Raising a lower bound with many small moment matrices: 6 electrons in 5 orbitals of triplet vinyl fluoride with its C1–C2 bond stretched to 2.40 Å

Triplet vinyl fluoride (C₂H₃F, SMILES C=CF, with its heavy atoms numbered from the left), with its C1–C2 bond stretched from 1.42 to 2.40 Å. We keep 6 electrons in 5 localized ROHF/6-31G* orbitals of the triplet, and freeze the other 18. Filled in the mean field: 1 = p(F), 2 = σ(C1–C2). Half filled: 3 = p(C1), 4 = sp(C2). Empty: 5 = σ*(C1–C2).

Let a_p and b_p remove an up and a down electron from orbital p, and E_pq = a_p†a_q + b_p†b_q. Then H = Σ h_pq E_pq + ½ Σ (pq|rs) (E_pq E_rs − δ_qr E_ps) is defined by these rounded integrals, with h_pq = h_qp and (pq|rs) = (qp|rs) = (rs|pq). Any others are set to zero. That can drop small repulsion integrals, apart from their mean field, which we add to h. With that and the rounding, this H is only a model of the active space. Energies are in millihartree.
h11 = −2539, h22 = −2170, h33 = −1640, h44 = −2052, h55 = −1975, h12 = 5, h14 = −6, h15 = −11, h23 = 17, h24 = −78, h25 = 164, h34 = 2, h35 = −20, h45 = 1
(11|11) = 853, (11|22) = 254, (11|33) = 160, (11|44) = 366, (11|55) = 288, (22|22) = 481, (22|33) = 363, (22|44) = 395, (22|55) = 467, (33|33) = 565, (33|44) = 220, (33|55) = 388, (44|44) = 573, (44|55) = 401, (55|55) = 495
(14|14) = 40, (15|15) = 7, (23|23) = 20, (24|24) = 42, (25|25) = 150, (34|34) = 3, (35|35) = 21, (45|45) = 36
(11|14) = 113, (11|15) = 38, (11|23) = −9, (11|24) = 21, (11|25) = −70, (11|35) = 5, (11|45) = 34, (22|14) = −29, (22|15) = −9, (22|23) = −2, (22|24) = 7, (22|25) = −25, (22|35) = 5, (22|45) = −24, (33|14) = −9, (33|15) = −3, (33|23) = 8, (33|24) = −39, (33|25) = 123, (33|35) = −5, (33|45) = −54, (44|12) = −5, (44|14) = −45, (44|15) = −10, (44|23) = −4, (44|24) = 69, (44|25) = −114, (44|34) = −2, (44|35) = 7, (44|45) = 30, (55|12) = 2, (55|14) = −24, (55|15) = −10, (55|23) = −3, (55|24) = −7, (55|25) = −16, (55|35) = 2, (55|45) = −14
(12|24) = −5, (12|25) = −2, (12|45) = 4, (14|15) = 12, (14|24) = −9, (14|25) = 13, (14|45) = −3, (15|24) = 2, (15|25) = 5, (15|45) = −4, (23|24) = −2, (23|25) = 6, (23|34) = −7, (23|35) = 19, (24|25) = −39, (24|45) = −4, (25|35) = −7, (25|45) = −41, (34|35) = −7, (35|45) = 2

E₀ is the lowest energy of this finite-basis H for 6 electrons with total spin 1. ⟨H⟩ is linear in the moments γ_pq = ⟨E_pq⟩ and Γ(pq|rs) = ⟨E_pq E_rs⟩ − δ_qr γ_ps, the spin-free one- and two-electron reduced density matrices (RDMs). As H is real, we can take the state to be real, with γ_pq = γ_qp and Γ(pq|rs) = Γ(rs|pq) = Γ(qp|sr). Minimizing ⟨H⟩ over all values of the moments that meet a chosen set of necessary conditions is a semidefinite program, and gives a lower bound (the variational 2-RDM method, or bootstrap).

Our operators are the excitations E_pq, the triplet excitations M_pq = √6 b_p†a_q, the singlet pairs S_pq = b_q a_p + b_p a_q, the triplet pairs T_pq = √6 a_q a_p, the hole pairs S† and T†, and c_p = √2 a_p and c†. The square roots only clear fractions. Averaging a state over all directions of its spin leaves γ and Γ unchanged, so we always do so, for trial states too. Then γ and Γ determine the averages of our operators' products. Normal ordering gives
⟨S_pq†S_rs⟩ = Γ(pr|qs) + Γ(ps|qr)
For holes, add 2δ_pq w_rs + 2δ_rs w_pq − δ_ps w_rq − δ_rq w_ps to each Γ(pq|rs), where w = δ − γ.

The N-representability conditions that we impose are:
- Sum rules, two for the number of electrons and one for the total spin: Σ γ_pp = 6, Σ_r Γ(pq|rr) = 5γ_pq and Σ Γ(pq|qp) = −10.
- Box bounds: 0 ≤ γ_pp ≤ 2, 0 ≤ Γ(pp|qq) ≤ 4, and any other γ is within ±1 and Γ within ±2.
- ⟨A†A⟩ ≥ 0 for each single operator A above.
- The square O†O has ⟨O†O⟩ ≥ 0 for every real combination O of the operators in a chosen basis, so that their moment matrix ⟨A†B⟩ is positive semidefinite. It has a block for each type of operator, and the constant 1 counts as type E. Complete blocks give the P (S, T), Q (S†, T†) and G (E, M) conditions.

This H is small enough to diagonalize, so we do that first. To make a trial state, we take the main kets of the exact lowest state, and optimize and round their amplitudes. This trial state, which we don't normalize, gives an upper bound. In its kets, pq creates the singlet pair a_p†b_q† + a_q†b_p†, pp creates a_p†b_p†, and a lone p creates a_p†.
ψ = 50|11 22 3 4⟩ − 13|11 55 3 4⟩ − 7|11 34 2 5⟩ + 6|11 55 2 3⟩ − 4|11 44 3 5⟩ − 3|11 24 3 5⟩ − 2|11 25 3 4⟩ − 2|11 44 2 3⟩
Its energy is U ≈ −8125.667, and its correlation energy, counted from its first ket, is 49. The orbitals hold 2.00, 1.83, 1.00, 0.99 and 0.18 electrons. By the gap we mean U minus the lower bound, and by a gain or loss a rise or fall of the lower bound. We also solve with complete blocks beforehand, and use that bound and E₀ to judge our progress and decide when to stop.

We start with these operators in the basis:
Complete blocks: E, M
The bound is then −8149.87.

Small matrices are cheaper than large ones, so instead of enlarging that basis we now choose small sets of operators of one type, and require each set's own moment matrix to be positive semidefinite. Sets may overlap. A step can start a new set, extend one, or merge two, and its cost is the number of new entries below the diagonal. At each step we look for moves that would rule out the current minimizer, and shortlist them by cheap estimates that use ψ. We try each candidate by solving again, and keep the one that gains most for its cost. Those that we show or work through are picked afterwards: the best of each sort of move, and a random sample of the others. Choices are made before rounding, and ties or very near ties are broken arbitrarily. Gains, losses and computed bounds follow from the rounded gaps, so a very small gain or loss shows as zero. Moments, matrix entries, weights and other diagnostics are each rounded from unrounded values, so they can disagree in the last digits, or show as zero when small. Numbers are computed in floating point unless they are called proved. Proved bounds are rounded outwards, and the windows between them come from the printed numbers, as do percentages. By the minimizer we mean the optimal moments, taken near their analytic centre if they aren't unique.

Steps 1 and 2, showing only what we keep:
step | gap | choice | cost | gain
1 | 24.20 | start {S44, S55} | 1 | 2.04
2 | 22.16 | start {S11†, S44†} | 1 | 1.48

The dual solution is a certificate: it writes ⟨H⟩ as the bound plus nonnegative terms, such as weighted squares. A term's slack is its value in ψ, so the slacks add up to the gap and show where the bound, or ψ, falls short. In a tight certificate, an operator's square can therefore have a large weight only if the operator nearly annihilates ψ. A certificate's split into squares isn't unique, so squares that we quote in different places can come from different splits.

Step 3. The gap is 20.68. We try 18 candidates, and show 6.
Terms with most slack, taking at most one from each block: the square of E44 + 0.91 E22 + 0.77 E24 − 3.39 + … with weight 47 has 6; the square of M24 − 0.82 M22 − 0.79 M25 − 0.76 M12 + … with weight 4.3 has 2.9.
The off-diagonal moments that lower the minimizer's energy most, relative to ψ, are Γ(25|25) = −0.54 (−0.47 in ψ; coefficient 150 in ⟨H⟩, counting every term with this moment), Γ(24|24) = −0.27 (0.00 in ψ; coefficient 42 in ⟨H⟩) and γ24 = 0.05 (−0.01 in ψ; coefficient −156 in ⟨H⟩).
candidate | a violated O | ⟨O†O⟩ | in ψ | cost | gain
add S22 to {S44, S55} | S44 + 0.8 S55 + 0.4 S22 | −0.46 | 0.17 | 2 | 2.66
start {S22, S33} | S33 + 0.1 S22 | −0.046 | 0.036 | 1 | 0.33
start {S22, S33, S55} | S33 + 0.9 S55 + 0.3 S22 | −1.2 | 0.06 | 3 | 2.60
start {S33, S55} | S33 + 0.7 S55 | −0.59 | 0.14 | 1 | 1.43
start {S11†, S45†} | S11† + 0.1 S45† | −0.014 | 0.0090 | 1 | 0.32
start {S25†, S33†, S55†} | S33† − 0.6 S25† + 0.2 S55† | −0.12 | 0.14 | 3 | 0.56
We start {S33, S55}.

Step 4. The gap is 19.25. We try 18 candidates, and show 7.
Slack in each block or other part of the certificate, leaving out any that rounds to zero: single operators 0.4, E 11.8, M 6.3, S 0.8.
The minimizer has Γ(45|45) = −0.07 (−0.01 in ψ; coefficient 36 in ⟨H⟩), Γ(44|45) = −0.053 (−0.020 in ψ; coefficient 60 in ⟨H⟩), Γ(45|55) = −0.06 (−0.01 in ψ; coefficient −28 in ⟨H⟩), Γ(44|44) = 0.02, Γ(44|55) = 0.22, Γ(45|54) = −0.12 and Γ(55|55) = 0.19. For O = S44 + 0.8 S45 + 0.5 S55,
⟨O†O⟩ = 2Γ(44|44) + 0.64[Γ(44|55) + Γ(45|54)] + 0.5Γ(55|55) + 3.2Γ(44|45) + 2Γ(45|45) + 1.6Γ(45|55) = 0.040 + 0.064 + 0.095 − 0.170 − 0.140 − 0.096 = −0.207, against 0.041 in ψ.
candidate | a violated O | ⟨O†O⟩ | in ψ | cost | gain
add S22 to {S44, S55} | S44 + 0.8 S55 + 0.4 S22 | −0.46 | 0.17 | 2 | 2.69
add S45 to {S44, S55} | S44 + 0.8 S45 + 0.5 S55 | −0.21 | 0.041 | 2 | 1.54
add S22† to {S11†, S44†} | S44† + 0.9 S22† | −0.50 | 0.27 | 2 | 1.25
start {S22†, S33†} | S33† + 0.7 S22† | −0.39 | 0.13 | 1 | 0.92
start {S22†, S44†, S55†} | S22† + 0.9 S44† + 0.3 S55† | −0.87 | 0.062 | 3 | 3.71
start {S24†, S25†} | S25† − 0.4 S24† | −0.021 | 0.0014 | 1 | 0.64
start {S24†, S25†, S33†} | S25† − 0.9 S33† − 0.4 S24† | −0.15 | 0.001 | 3 | 0.84
We add S22 to {S44, S55}.

Step 5. The gap is 16.56. We try 18 candidates, and show 6.
The minimizer has Γ(23|23) = −0.21 (0.00 in ψ; coefficient 20 in ⟨H⟩). For A = S33† and B = S22†,
⟨A†A⟩ = 4 − 4γ33 + 2Γ(33|33) = 0.01
⟨A†B⟩ = 2Γ(23|23) = −0.41, ⟨B†B⟩ = 4 − 4γ22 + 2Γ(22|22) = 0.32
So O = A + 0.7B has ⟨O†O⟩ = −0.41, against 0.13 in ψ.
candidate | a violated O | ⟨O†O⟩ | in ψ | cost | gain
merge {S33, S55} and {S22, S44, S55} | S33 + 0.8 S55 + 0.3 S22 + 0.2 S44 | −0.32 | 0.059 | 2 | 1.21
add S22 to {S33, S55} | S33 + 0.7 S55 + 0.3 S22 | −0.28 | 0.075 | 2 | 1.21
add S25 to {S22, S44, S55} | S25 − 0.8 S44 | −0.082 | 0.059 | 3 | 0.81
add S33 to {S22, S44, S55} | S33 + 0.7 S55 + 0.3 S22 | −0.28 | 0.075 | 3 | 1.21
start {S25, S44} | S25 − 0.8 S44 | −0.082 | 0.059 | 1 | 0.19
start {S22†, S33†} | S33† + 0.7 S22† | −0.41 | 0.13 | 1 | 0.96
We start {S22†, S33†}.

Step 6. The gap is 15.60. We try 21 candidates, and show 9.
The minimizer has Γ(34|34) = −0.047 (0.00 in ψ; coefficient 3 in ⟨H⟩), Γ(24|24) = −0.21 (0.00 in ψ; coefficient 42 in ⟨H⟩), Γ(22|22) = 1.79, Γ(23|23) = −0.06, Γ(33|33) = 0.010 and Γ(44|44) = 0.04. For O = S33 + 0.9 S44 + 0.1 S22,
⟨O†O⟩ = 2Γ(33|33) + 1.62Γ(44|44) + 0.02Γ(22|22) + 3.6Γ(34|34) + 0.4Γ(23|23) + 0.36Γ(24|24) = 0.020 + 0.065 + 0.036 − 0.169 − 0.024 − 0.076 = −0.148, against 0.059 in ψ.
candidate | a violated O | ⟨O†O⟩ | in ψ | cost | gain
merge {S33, S55} and {S22, S44, S55} | S33 + 0.9 S44 + 0.1 S22 | −0.15 | 0.059 | 2 | 0.43
add S33 to {S22, S44, S55} | S33 + 0.9 S44 + 0.1 S22 | −0.15 | 0.059 | 3 | 0.43
add S45 to {S22, S44, S55} | S44 + S45 | −0.13 | 0.016 | 3 | 1.53
add S44† to {S22†, S33†} | S22† + S44† | −0.25 | 0.32 | 2 | 0.33
add S55† to {S22†, S33†} | S22† + 0.9 S33† + 0.3 S55† | −0.22 | 0.029 | 2 | 0.50
start {S11†, S45†} | S11† + 0.1 S45† | −0.011 | 0.0090 | 1 | 0.22
start {S22†, S44†, S55†} | S22† + 0.7 S44† + 0.3 S55† | −0.41 | 0.047 | 3 | 1.73
start {S24†, S25†, S44†} | S25† − 0.7 S24† − 0.6 S44† | −0.18 | 0.005 | 3 | 1.55
start {S25†, S44†} | S25† − 0.3 S44† | −0.040 | 0.022 | 1 | 0.68
We start {S25†, S44†}.

Step 7. The gap is 14.92. We try 18 candidates, and show 8.
Terms with most slack: the square of E44 + 0.94 E22 + 0.66 E55 − 3.28 + … with weight 42 has 4.2; the square of M25 + 0.31 M12 − 0.28 M52 + 0.25 M14 + … with weight 25 has 1.4.
Off the diagonal, the energy is lowered most by γ24 = 0.05 (−0.01 in ψ; coefficient −156 in ⟨H⟩), Γ(24|24) = −0.23 (0.00 in ψ; coefficient 42 in ⟨H⟩) and Γ(25|44) = 0.02 (−0.02 in ψ; coefficient −228 in ⟨H⟩).
The minimizer has Γ(24|24) = −0.23 (0.00 in ψ; coefficient 42 in ⟨H⟩), γ22 = 1.82, γ33 = 0.99, γ44 = 0.97, Γ(22|22) = 1.80, Γ(23|23) = −0.07, Γ(33|33) = 0.01, Γ(34|34) = −0.03 and Γ(44|44) = 0.04. For O = S44† + 0.9 S22† + 0.6 S33†,
⟨O†O⟩ = [4 − 4γ44 + 2Γ(44|44)] + 0.81[4 − 4γ22 + 2Γ(22|22)] + 0.36[4 − 4γ33 + 2Γ(33|33)] + 3.6Γ(24|24) + 2.4Γ(34|34) + 2.16Γ(23|23) = 0.20 + 0.26 + 0.02 − 0.83 − 0.07 − 0.15 = −0.57, against 0.27 in ψ.
candidate | a violated O | ⟨O†O⟩ | in ψ | cost | gain
merge {S11†, S44†} and {S22†, S33†} | S44† + 0.9 S22† + 0.6 S33† | −0.57 | 0.27 | 4 | 0.73
merge {S22†, S33†} and {S25†, S44†} | S44† + 0.9 S22† − 0.05 S25† | −0.37 | 0.27 | 4 | 0.97
add S22 to {S33, S55} | S33 + 0.7 S55 + 0.2 S22 | −0.10 | 0.026 | 2 | 0.44
add S22† to {S25†, S44†} | S44† + 0.9 S22† | −0.37 | 0.27 | 2 | 0.76
add S24† to {S25†, S44†} | S25† − 0.7 S24† − 0.5 S44† | −0.065 | 0.0040 | 2 | 0.87
start {S33, S34} | S33 + 0.8 S34 | −0.062 | 0.032 | 1 | 0.05
start {S22†, S44†, S55†} | S22† + 0.8 S44† + 0.2 S55† | −0.52 | 0.063 | 3 | 2.22
start {S24†, S25†} | S25† − 0.4 S24† | −0.015 | 0.0014 | 1 | 0.26
We start {S22†, S44†, S55†}.

Step 8. The gap is 12.70. We try 18 candidates, and show 8.
The minimizer has Γ(22|44) = 1.72 (1.82 in ψ) and γ24 = 0.004 (−0.012 in ψ; coefficient −156 in ⟨H⟩). For A = S24†, B = S44† and C = S22†,
⟨A†A⟩ = 2 − γ22 − γ44 + Γ(22|44) + Γ(24|42) = 0.077
⟨A†B⟩ = −2γ24 + 2Γ(24|44) = −0.119, ⟨B†B⟩ = 4 − 4γ44 + 2Γ(44|44) = 0.190
⟨A†C⟩ = −2γ24 + 2Γ(22|24) = −0.051, ⟨B†C⟩ = 2Γ(24|24) = −0.10, ⟨C†C⟩ = 4 − 4γ22 + 2Γ(22|22) = 0.36
So O = A + 0.7B + 0.3C has ⟨O†O⟩ = −0.037, against 0.019 in ψ.
candidate | a violated O | ⟨O†O⟩ | in ψ | cost | gain
merge {S33, S55} and {S22, S44, S55} | S33 + 0.7 S55 + 0.2 S22 − 0.002 S44 | −0.12 | 0.026 | 2 | 0.46
merge {S22†, S33†} and {S22†, S44†, S55†} | S22† + S33† + 0.3 S55† + 0.2 S44† | −0.22 | 0.029 | 2 | 0.47
add S22 to {S33, S55} | S33 + 0.7 S55 + 0.2 S22 | −0.12 | 0.026 | 2 | 0.45
add S33 to {S22, S44, S55} | S33 + 0.7 S55 + 0.2 S22 | −0.12 | 0.026 | 3 | 0.46
add S24† to {S25†, S44†} | S25† − 0.9 S24† − 0.5 S44† | −0.11 | 0.008 | 2 | 1.11
add S24† to {S22†, S44†, S55†} | S24† + 0.7 S44† + 0.3 S22† | −0.037 | 0.019 | 3 | 0.41
start {S23, S35} | S35 + 0.2 S23 | −0.022 | 0.060 | 1 | 0.09
start {T24†, T25†} | T25† − 0.4 T24† | −0.056 | 0.077 | 1 | 0.35
We add S24† to {S25†, S44†}.

Step 9. The gap is 11.59. We try 20 candidates, and show 7.
The minimizer has Γ(22|44) = 1.77 (1.82 in ψ) and Γ(24|44) = −0.053 (−0.040 in ψ; coefficient 138 in ⟨H⟩). For A = S24†, B = S44† and C = S22†,
⟨A†A⟩ = 2 − γ22 − γ44 + Γ(22|44) + Γ(24|42) = 0.084
⟨A†B⟩ = −2γ24 + 2Γ(24|44) = −0.100, ⟨B†B⟩ = 4 − 4γ44 + 2Γ(44|44) = 0.138
⟨A†C⟩ = −2γ24 + 2Γ(22|24) = −0.078, ⟨B†C⟩ = 2Γ(24|24) = −0.051, ⟨C†C⟩ = 4 − 4γ22 + 2Γ(22|22) = 0.32
So O = A + 0.8B + 0.3C has ⟨O†O⟩ = −0.030, against 0.016 in ψ.
candidate | a violated O | ⟨O†O⟩ | in ψ | cost | gain
merge {S22†, S33†} and {S22†, S44†, S55†} | S22† + 0.9 S33† + 0.3 S55† + 0.2 S44† | −0.23 | 0.029 | 2 | 0.54
add S45† to {S11†, S44†} | S11† + 0.1 S45† | −0.014 | 0.0090 | 2 | 0.55
add S55† to {S22†, S33†} | S22† + S33† + 0.3 S55† | −0.23 | 0.029 | 2 | 0.54
add S24† to {S22†, S44†, S55†} | S22† + 0.9 S24† + 0.9 S44† + 0.2 S55† | −0.10 | 0.042 | 3 | 0.59
add S22† to {S24†, S25†, S44†} | S24† + 0.8 S44† + 0.3 S22† | −0.030 | 0.016 | 3 | 0.28
start {S11†, S45†} | S11† + 0.1 S45† | −0.014 | 0.0090 | 1 | 0.34
start {S25†, S33†} | S25† − 0.6 S33† | −0.049 | 0.0075 | 1 | 0.18
We start {S11†, S45†}.

Step 10. The gap is 11.25. We try 19 candidates, and show 6.
Slack by part: single operators 0.2, E 6.8, M 2.8, S 0.4, S† 1.1.
candidate | a violated O | ⟨O†O⟩ | in ψ | cost | gain
merge {S22†, S33†} and {S22†, S44†, S55†} | S22† + 0.9 S33† + 0.3 S55† + 0.2 S44† | −0.23 | 0.029 | 2 | 0.55
add S25† to {S22†, S33†} | S25† − 0.6 S33† | −0.049 | 0.0075 | 2 | 0.25
add S55† to {S22†, S33†} | S22† + S33† + 0.3 S55† | −0.24 | 0.029 | 2 | 0.55
add S45† to {S22†, S44†, S55†} | S22† + 0.3 S44† + 0.3 S55† − 0.2 S45† | −0.017 | 0.010 | 3 | 0.22
start {S33, S34} | S33 + 0.7 S34 | −0.055 | 0.025 | 1 | 0.04
start {S25†, S33†} | S25† − 0.6 S33† | −0.049 | 0.0075 | 1 | 0.19
We merge {S22†, S33†} and {S22†, S44†, S55†}.

Step 11. The gap is 10.70. We try 18 candidates, and show 6.
Off the diagonal, the energy is lowered most by Γ(25|44) = 0.02 (−0.02 in ψ; coefficient −228 in ⟨H⟩), Γ(11|25) = 0.03 (−0.03 in ψ; coefficient −140 in ⟨H⟩), Γ(33|45) = 0.04 (−0.02 in ψ; coefficient −108 in ⟨H⟩) and Γ(25|25) = −0.499 (−0.465 in ψ; coefficient 150 in ⟨H⟩).
candidate | a violated O | ⟨O†O⟩ | in ψ | cost | gain
merge {S11†, S44†} and {S11†, S45†} | S11† + 0.1 S44† + 0.06 S45† | −0.0024 | 0.0036 | 1 | 0.20
add S33 to {S22, S44, S55} | S33 − 0.8 S44 | −0.075 | 0.018 | 3 | 0.25
add S33† to {S24†, S25†, S44†} | S33† − 0.9 S24† − 0.8 S44† | −0.18 | 0.015 | 3 | 0.20
add S24† to {S22†, S33†, S44†, S55†} | S33† − 0.9 S24† − 0.8 S44† | −0.18 | 0.015 | 4 | 0.64
start {S33, S34, S44} | S33 − 0.8 S44 + 0.6 S34 | −0.19 | 0.036 | 3 | 0.19
start {S11†, S14†} | S14† + 0.9 S11† | −0.010 | 0 | 1 | 0.14
We merge {S11†, S44†} and {S11†, S45†}.

Step 12. The gap is 10.50. We try 18 candidates, and show 7.
Terms with most slack: the square of E35 + 0.94 E23 − 0.31 E25 + 0.52 + … with weight 21 has 2.8; the square of M25 − 0.26 M52 − 0.16 M55 − 0.15 M22 + … with weight 34 has 1.5.
The minimizer has Γ(35|53) = −0.164 (−0.08 in ψ; coefficient 21 in ⟨H⟩), Γ(22|33) = 1.82, Γ(23|32) = −0.92, Γ(23|35) = −0.218, Γ(25|33) = 0.003 and Γ(33|55) = 0.201. For O = S35 + 0.2 S23,
⟨O†O⟩ = [Γ(33|55) + Γ(35|53)] + 0.04[Γ(22|33) + Γ(23|32)] + 0.4[Γ(23|35) + Γ(25|33)] = 0.0370 + 0.0360 − 0.0860 = −0.0130, against 0.060 in ψ.
candidate | a violated O | ⟨O†O⟩ | in ψ | cost | gain
merge {S24†, S25†, S44†} and {S22†, S33†, S44†, S55†} | S24† − S33† + 0.9 S44† + 0.3 S22† + 0.001 S55† | −0.24 | 0.013 | 6 | 0.76
add S24† to {S22†, S33†, S44†, S55†} | S33† − 0.9 S24† − 0.8 S44† | −0.18 | 0.015 | 4 | 0.65
start {S23, S35} | S35 + 0.2 S23 | −0.013 | 0.060 | 1 | 0.05
start {S33, S34, S44} | S33 − 0.8 S44 + 0.6 S34 | −0.19 | 0.036 | 3 | 0.20
start {S33, S44} | S33 − 0.8 S44 | −0.076 | 0.018 | 1 | 0.10
start {S11†, S14†} | S14† + 0.9 S11† | −0.010 | 0 | 1 | 0.15
start {S25†, S33†} | S25† − 0.5 S33† | −0.023 | 0.0075 | 1 | 0.12
We add S24† to {S22†, S33†, S44†, S55†}.

Step 13. The gap is 9.85. We try 19 candidates, and show 6.
candidate | a violated O | ⟨O†O⟩ | in ψ | cost | gain
merge {S33, S55} and {S22, S44, S55} | S33 + 0.7 S55 + 0.4 S44 + 0.2 S22 | −0.070 | 0.021 | 2 | 0.13
add S22 to {S33, S55} | S33 + 0.6 S55 + 0.2 S22 | −0.047 | 0.025 | 2 | 0.13
add S45† to {S22†, S24†, S33†, S44†, S55†} | S22† + 0.7 S33† + 0.3 S55† − 0.2 S45† | −0.045 | 0.0074 | 5 | 0.56
start {S33, S45} | S33 − 0.8 S45 | −0.038 | 0.043 | 1 | 0.00
start {T24†, T25†} | T25† − 0.3 T24† | −0.026 | 0.068 | 1 | 0.14
start {T25†, T45†} | T25† − 0.05 T45† | −0.0066 | 0.067 | 1 | 0.04
We start {T24†, T25†}.

Step 14. The gap is 9.71. We try 21 candidates, and show 9.
The minimizer has Γ(11|44) = 1.961 (1.989 in ψ) and Γ(11|14) = −0.006 (0.000 in ψ; coefficient 226 in ⟨H⟩). For A = S14† and B = S11†,
⟨A†A⟩ = 2 − γ11 − γ44 + Γ(11|44) + Γ(14|41) = 0
⟨A†B⟩ = −2γ14 + 2Γ(11|14) = −0.0048, ⟨B†B⟩ = 4 − 4γ11 + 2Γ(11|11) = 0.001
So O = A + 0.9B has ⟨O†O⟩ = −0.0078, against 0 in ψ.
candidate | a violated O | ⟨O†O⟩ | in ψ | cost | gain
merge {S33, S55} and {S22, S44, S55} | S33 + 0.7 S55 + 0.5 S44 + 0.2 S22 | −0.071 | 0.022 | 2 | 0.13
merge {S24†, S25†, S44†} and {S22†, S24†, S33†, S44†, S55†} | S25† − 0.8 S33† − 0.5 S22† − 0.14 S55† | −0.041 | 0.0057 | 3 | 0.12
merge {S11†, S44†, S45†} and {S22†, S24†, S33†, S44†, S55†} | S22† + 0.5 S24† + 0.5 S33† − 0.3 S45† + 0.2 S55† | −0.056 | 0.030 | 8 | 0.74
add S34 to {S33, S55} | S33 + 0.4 S34 + 0.2 S55 | −0.027 | 0.020 | 2 | 0.06
add S45 to {S22, S44, S55} | S44 + 0.9 S45 + 0.3 S55 | −0.022 | 0.012 | 3 | 0.11
add S14† to {S11†, S44†, S45†} | S14† + 0.9 S11† | −0.0078 | 0 | 3 | 0.19
add S45† to {S22†, S24†, S33†, S44†, S55†} | S22† + 0.7 S24† − 0.3 S45† + 0.2 S55† | −0.047 | 0.041 | 5 | 0.61
start {S33, S45} | S33 − 0.8 S45 | −0.039 | 0.043 | 1 | 0.00
start {S11†, S14†} | S14† + 0.9 S11† | −0.0078 | 0 | 1 | 0.12
We add S45† to {S22†, S24†, S33†, S44†, S55†}.

Steps 15 to 20, showing only what we keep:
step | gap | choice | cost | gain
15 | 9.10 | start {S11†, S14†} | 1 | 0.08
16 | 9.02 | add S45 to {S22, S44, S55} | 3 | 0.23
17 | 8.79 | start {S12†, S44†} | 1 | 0.07
18 | 8.72 | start {S23†, S25†, S45†} | 3 | 0.17
19 | 8.55 | add S22 to {S33, S55} | 2 | 0.11
20 | 8.44 | add S55† to {S24†, S25†, S44†} | 3 | 0.13

We stop here, because the gap meets our target of 8.41. We did try 19 more candidates, which would have gained up to 0.11, but we leave them out. We end with 9 sets and 39 entries, for which the bound is −8133.98 and the gap is 8.31:
set | loss if removed
S22, S44, S45, S55 | 1.86
S22, S33, S55 | 0.47
S11†, S44†, S45† | 1.65
S22†, S24†, S33†, S44†, S45†, S55† | 3.63
S11†, S14† | 0.21
S12†, S44† | 0.07
S23†, S25†, S45† | 0.21
S24†, S25†, S44†, S55† | 1.17
T24†, T25† | 0.11
Merging all the sets of each type would take 66 entries and leave a gap of 8.00.

Completing every block, which gives all of P, Q and G, would leave a gap of 7.24. Adding the T1 and T2 conditions as well, ⟨O†O + OO†⟩ ≥ 0 for every cubic O, would leave 1.033.

The sum-of-squares certificate for the conditions that we chose, rounded to rational numbers and verified in exact arithmetic, proves E₀ ≥ −8133.98. These are some of its main squares:
weight | operator | slack
242 | E33 + 0.67 E25 + 0.33 E55 − 1.61 + … | 0.7
41 | M25 − 0.27 M52 − 0.14 M24 − 0.13 M33 + … | 1.5
26 | E22 + 0.9 E55 − 0.68 E45 − 1.87 + … | 0.5
23 | E35 + 0.78 E23 − 0.27 E34 − 0.24 + … | 2.4
15 | S24† + 0.72 S44† + 0.57 S22† − 0.17 S45† + … | 0.1
3.6 | S22† + 0.76 S33† + 0.29 S55† + 0.26 S44† + … | 0.02
To see why E33 and the constant go together, note that E33|11 22 3 4⟩ = |11 22 3 4⟩. So this ket of ψ is annihilated by E33 − 1. Its square averages to 0 in ψ, against 1.0 for E33 alone.
Note that M25|11 55 3 4⟩ = −M52|11 22 3 4⟩. These kets have amplitudes −13 and 50 in ψ, so they cancel in M25 − 0.26 M52. Its square averages to 0.11 in ψ, against 0.47 for M25 alone.
The sum E22 + E55 counts the electrons in σ(C1–C2) and σ*(C1–C2) together, and that number fluctuates much less than its parts: its variance is 0.020 in ψ, against 0.27 for E22 alone.

With the trial state, we have proved −8133.98 ≤ E₀ ≤ −8125.66, a window of 8.32, or 17% of ψ's correlation energy. Our earlier diagonalization gave E₀ ≈ −8126.67, so the lower bound is off by 7.31 and the upper by 1.01.